A moment hierarchy for spins 1/2 on a cage of 20 corner-sharing triangles

All 30 sites have spin s = 1/2. H = Σ J Sᵢ·Sⱼ over 60 bonds:
J = 1 on the path 1–2–…–30, 1–3, 1–11, 1–12, 2–13, 2–27, 3–5, 4–21, 4–30, 5–7, 6–10, 6–11, 7–9, 8–19, 8–20, 9–17, 10–17, 12–14, 13–27, 14–16, 15–25, 15–26, 16–18, 18–23, 19–23, 20–22, 21–30, 22–24, 24–29, 25–29, 26–28, 28–30
It has 1.1×10⁹ states and 8 site symmetries. Enclose its ground-state energy E₀.

Bounds are rounded outwards (lower ones down, upper ones up). Gaps and percentages come from the printed bounds.

Luttinger–Tisza. The matrix J has det(x − J) = x²(x + 2)¹⁰(x + 1)(x − 1)³(x − 2)²(x − 3)(x − 4)(x² − x − 4)(x⁴ − 3x³ − 4x² + 8x + 4)². Its lowest eigenvalue is −2 (10-fold), so J + μ ⪰ 0 for μ = 2. Then H + ½Σ μSᵢ² is a sum of squares, and E₀ ≥ −½Σ μ s(s+1) = −½(30×2×0.75) ≥ −22.500. With s² instead, unentangled states have ⟨H⟩ ≥ −7.500.

Or split H into solvable pieces and their symmetry images, and add up the minima. S(A) sums the spins on the sites A:
  0.5 S(1,2,3)² ≥ 0.5×(1/2)×(3/2) = 0.375 [8 images]
  0.5 S(1,11,12)² ≥ 0.5×(1/2)×(3/2) = 0.375 [8 images]
  0.5 S(3,4,5)² ≥ 0.5×(1/2)×(3/2) = 0.375; likewise S(4,21,30)², S(14,15,16)² and S(16,17,18)²
Subtract the squares' s(s+1) terms, 30×0.75 = 22.5. So E₀ ≥ 8×0.375 + 8×0.375 + 4×0.375 − 22.5 = −15. Luttinger–Tisza's optimum would make 0.5 S(1,11,12)² ≈ 0.00, below its minimum.

Singlets on 1–11, 2–27, 3–4, 5–7, 6–10, 8–19, 9–17, 12–13, 14–16, 15–25, 18–23, 20–22, 21–30, 24–29, 26–28 give E₀ ≤ −15×0.75 = −11.25.

Matrix-product states of spin 0 keeping 10, 30, 100 and 300 multiplets (28 s) certify E₀ ≤ −13.060, −13.180, −13.255 and −13.281. From below, minimize ⟨H⟩ over moments that obey ⟨O†O⟩ ≥ 0 for O in a growing span of operators, and two commutator conditions that any ground state meets. Quadratics are Sᵢ·Sⱼ, Sᵢ×Sⱼ and the symmetric traceless tensors SᵢᵃSⱼᵇ. Gaps are relative to the best trial energy, −13.281:
  the identity and the 30 spins, which is Luttinger–Tisza with the best μ (65 moments, <0.1 s): E₀ ≥ −22.500, gap 69%
  + quadratics on the 60 bonds (707 moments, 0.5 s): E₀ ≥ −15.001, gap 13%
  + ⟨[H, Sᵢ·Sⱼ×Sₖ]⟩ = 0 on connected sites, where it needs no new moments (707 moments, 0.5 s): no gain at this precision
  + ⟨[O†, [H, O]]⟩ ≥ 0 on bonds (707 moments, 1 s): E₀ ≥ −14.612, gap 10%
So −0.4871 ≤ E₀/30 ≤ −0.4427. Entanglement gains at least −7.5 + 13.281 = 5.781, and the enclosure's width, 1.331, is 23% of that.

The quadratics gain 7.499 in reaching −15.001. That bound barely changes without Sᵢ·Sⱼ, barely changes without Sᵢ×Sⱼ and barely changes without the tensors.

Uncertified mean ⟨Sᵢ·Sⱼ⟩ in the last relaxation (trial state in brackets), for 80 of the 435 pairs:
  distance 1: −0.262 (−0.290) on 8 pairs like 1–2, −0.240 (−0.208) on 8 pairs like 1–3, −0.242 (−0.198) on 8 pairs like 1–11, −0.251 (−0.229) on 8 pairs like 1–12, −0.229 (−0.161) on 8 pairs like 2–3, −0.239 (−0.231) on 8 pairs like 2–27, −0.239 (−0.202) on 8 pairs like 3–4
  distance 2: −0.0001 (0.043) on 8 pairs like 1–4
  distance 3: −0.071 (−0.006) on 8 pairs like 1–7
  distance 4: 0.106 (0.021) on 8 pairs like 1–8
The pieces' gap of 13% arises as the trial state's unrounded correlations give 0.5 S(1,2,3)² ≈ 0.47 against 0.375, 0.5 S(1,11,12)² ≈ 0.47 against 0.375 and 0.5 S(3,4,5)² ≈ 0.44 against 0.375.

With ⟨H⟩ at most the trial energy, quadratics and commutators certify that in any ground state ⟨Sᵢ·Sⱼ⟩, averaged over the 8 pairs like 2–3, is in [−0.644, 0.237], which leaves its sign open. Likewise S(S+1) ≤ 37.4, so the total spin is at most 5.